A stack of six layers of electrons and holes

Fermions with the Coulomb interaction fill parallel planes, each with density 1/(πr_s²) and a neutralizing background in that plane, with no tunnelling. In Hartree units, we bound the ground-state energy per particle, ε, for d = 10, 20 and 50.

Layer | Height z | Charge | r_s | Flavours | Principal masses
1 | 0 | −1 | 15 | 6 | 2, 4
2 | d | 1 | 20 | 1 | 5, 10
3 | 2d | −1 | 20 | 2 | 5, 45
4 | 3d | −1 | 40 | 2 | 1
5 | 4d | 1 | 30 | 4 | 5, 20
6 | 5d | 1 | 15 | 6 | 1, 5

Bounds on ε are rounded outwards (lower ones down, upper ones up). Gaps and the trial's gain come from the printed numbers.

A layer with ν flavours has kinetic energy at least t = 1/(ν m r_s²), and its Fermi sea has the exchange energy −8/(3π√ν r_s), with m the masses' geometric mean and exchange reduced by the ellipse. From above, each layer is independently a sea, a polarized sea or a crystal (a polarized determinant of Gaussians on a triangular lattice). Let x be its share of the particles.

Layer | Share x | t | Exchange | Best state | Kinetic | Potential
1 | 64/225 | 0.000262 | −0.0229 | crystal | 0.00546 | −0.06939
2 | 36/225 | 0.000354 | −0.0421 | crystal | 0.00197 | −0.05332
3 | 36/225 | 0.0000833 | −0.0279 | crystal | 0.00173 | −0.05365
4 | 9/225 | 0.000312 | −0.0150 | crystal | 0.00205 | −0.02602
5 | 16/225 | 0.0000278 | −0.0137 | crystal | 0.00100 | −0.03592
6 | 64/225 | 0.000331 | −0.0222 | crystal | 0.00631 | −0.06753
So Σxt = 0.00025 and ε ≤ −0.0555.

From below (Onsager, Lieb–Narnhofer), smear each charge of layer i, and its background, over a ball of radius Rᵢ, and let zᵢⱼ be the layers' distances. By Newton's theorem that can only lower repulsion, and leaves attraction alone if Rᵢ + Rⱼ ≤ zᵢⱼ. The smeared energy is positive, once the self-energies 3x/(5R) are added. A sheet's potential is −2πn|z|, so unsmearing the backgrounds costs xᵢ⟨|zᵢⱼ + h − h′| − zᵢⱼ⟩/r_s,j² for each ordered pair of layers, h and h′ being heights in their balls. Within a layer that's 18xR/(35r_s²). For hollow shells 3/5 and 18/35 become 1/2 and 2/3.

d = 10 | 1 | 2 | 3 | 4 | 5 | 6
R | 6.1 | 3.9 | 6.1 | 4.3 | 5.7 | 15.3
R/r_s | 0.41 | 0.20 | 0.31 | 0.11 | 0.19 | 1.0
self-energy | 0.02798 | 0.02462 | 0.01574 | 0.00558 | 0.00749 | 0.01115
own background | 0.00397 | 0.00080 | 0.00125 | 0.00006 | 0.00023 | 0.00995
Opposite charges about touch for 1–2 (6.1 + 3.9 ≤ 10), 2–3 (3.9 + 6.1 ≤ 10), 4–5 (4.3 + 5.7 ≤ 10) and 4–6 (4.3 + 15.3 ≤ 20). The overlap 5–6 (5.7 + 15.3 > 10) costs 0.00030. The remaining overlap 3–4 costs less than 0.00001. So ε ≥ 0.00025 − 0.09256 − 0.01626 − 0.00031, which certifies −0.1089.

d = 20 | 1 | 2 | 3 | 4 | 5 | 6
R | 11.6 | 8.4 | 11.6 | 8.8 | 11.2 | 16.1
R/r_s | 0.77 | 0.42 | 0.58 | 0.22 | 0.37 | 1.1
self-energy | 0.01471 | 0.01143 | 0.00828 | 0.00273 | 0.00381 | 0.01060
own background | 0.00754 | 0.00173 | 0.00239 | 0.00011 | 0.00046 | 0.01047
Opposite charges about touch for 1–2 (11.6 + 8.4 ≤ 20), 2–3 (8.4 + 11.6 ≤ 20) and 4–5 (8.8 + 11.2 ≤ 20). The overlap 5–6 (11.2 + 16.1 > 20) costs 0.00001. The remaining overlap 3–4 costs less than 0.00001. So ε ≥ 0.00025 − 0.05156 − 0.02270 − 0.00002, which certifies −0.0741.

d = 50 | 1 | 2 | 3 | 4 | 5 | 6
R | 16.2 | 21.6 | 21.6 | 24.8 | 25.2 | 16.2
R/r_s | 1.1 | 1.1 | 1.1 | 0.62 | 0.84 | 1.1
self-energy | 0.01053 | 0.00444 | 0.00444 | 0.00097 | 0.00169 | 0.01053
own background | 0.01053 | 0.00444 | 0.00444 | 0.00032 | 0.00102 | 0.01053
Opposite charges about touch for 4–5 (24.8 + 25.2 ≤ 50). No two layers' balls overlap. So ε ≥ 0.00025 − 0.03260 − 0.03128, which certifies −0.0637.

ε ≥ | d = 10 | d = 20 | d = 50
equal shells | −0.1112 (R = 5) | −0.0727 (R = 10) | −0.0674 (R = 14.8)
unequal shells | −0.0981 | −0.0716 | −0.0660
unequal balls | −0.1089 | −0.0741 | −0.0637
best gap/0.0558, the trial's gain over Σxt | 76% | 29% | 15%